Barta's bound for the XXZ model on an octagonal prism

For 16 spins 1/2, H = Σ (SᵢˣSⱼˣ + SᵢʸSⱼʸ + 0.5 SᵢᶻSⱼᶻ) over 24 bonds: the path 1–2–…–8, the path 9–10–…–16, 1–8, 1–9, 2–10, 3–11, 4–12, 5–13, 6–14, 7–15, 8–16, 9–16. Bound the lowest energy E with total Sᶻ = 0, and the step from E to the lowest energy with Sᶻ = 1.

Bounds are rounded outwards (lower ones down, upper ones up) unless marked “about”. Errors and the step's range come from the printed bounds.

Rotating the sublattice {1,3,5,7,10,12,14,16} by π about z (Marshall) makes every exchange element −1/2, so E ≥ min Hψ/ψ for any ψ > 0 on the 12,870 configurations with 8 spins down. If a counts antiparallel bonds, ψ = 1 has Hψ/ψ = 3 − 0.75a. As a is at most 24 and averages 24×2×8×8/(16×15) = 64/5, −15 ≤ E ≤ −6.600.

Take ψ = tᵃ with t = 1.22. Exchanging an antiparallel bond's spins adds −½t^(the change in a) to the diagonal energy. The worst configuration at each a:
a | configurations | down spins of the worst | Hψ/ψ
24 | 2 | {2,4,6,8,9,11,13,15} | −3 − ½(24t⁻⁴) ≥ −8.417
20 | 88 | {3,5,7,8,9,10,12,14} | −2 − ½(6 + 4t⁻² + 10t⁻⁴) ≥ −8.601
18 | 352 | {1,3,5,7,9,11,12,14} | −1.5 − ½(2t² + 4 + 6t⁻² + 6t⁻⁴) ≥ −8.359
16 | 1646 | {3,4,7,8,9,10,13,14} | −1 − ½(16) ≥ −9.000
14 | 3744 | {1,4,6,7,9,10,12,14} | −0.5 − ½(t⁴ + 2t² + 11) ≥ −8.597
12 | 4400 | {3…10} | −½(4t⁴ + 8) ≥ −8.431
10 | 2048 | {1…7,9} | 0.5 − ½(4t⁴ + 4t² + 2) ≥ −7.908
8 | 518 | {1…8} | 1 − ½(8t⁴) ≥ −7.862
6 | 64 | {1…5,9,10,11} | 1.5 − ½(2t⁴ + 4t²) ≥ −3.693
4 | 8 | {1,2,3,4,9,10,11,12} | 2 − ½(4t⁴) ≥ −2.431
So E ≥ −9.000.

For comparison, a star of d bonds with Sᶻ = m has its lowest level at −Δ/4 − ½√((d+1)²/4 + (Δ² − 1)m²) if |m| ≤ (d − 1)/2, where Δ = 0.5 is the zz coupling. Its polarized states, at Δd/4, lie higher. H is the sum of the stars of 3 bonds around {1,3,5,7,10,12,14,16}, with the minima −0.125 − 4/4, so E ≥ −8×1.125 = −9.

The eigenvector certifies −7.97362 ≤ E ≤ −7.97361. Barta's and Rayleigh's bounds, each optimized, with parameters counted after symmetry and errors relative to that upper end:
  tᵃ (1 parameter): −9.000 (13%) and −7.737 (3.0%)
  a factor per bond (2 parameters): −9.000 (13%) and −7.737 (3.0%)
  + pairs at distance 2 (4 parameters): −8.581 (7.6%) and −7.878 (1.2%)
  + all pairs (8 parameters, 0.1 s): −8.316 (4.3%) and −7.928 (0.57%)
Rayleigh's best t is about 1.288, and at its unrounded value Barta's bound is about −10.0.

With 7 spins down, such functions give [−7.977, −7.682]. So by them alone the step lies between −7.977 + 7.928 = −0.049 and −7.682 + 8.316 = 0.634, which doesn't even show its sign. That sector's eigenvector certifies [−7.69978, −7.69977], and the two eigenvectors narrow the difference to [0.27383, 0.27385].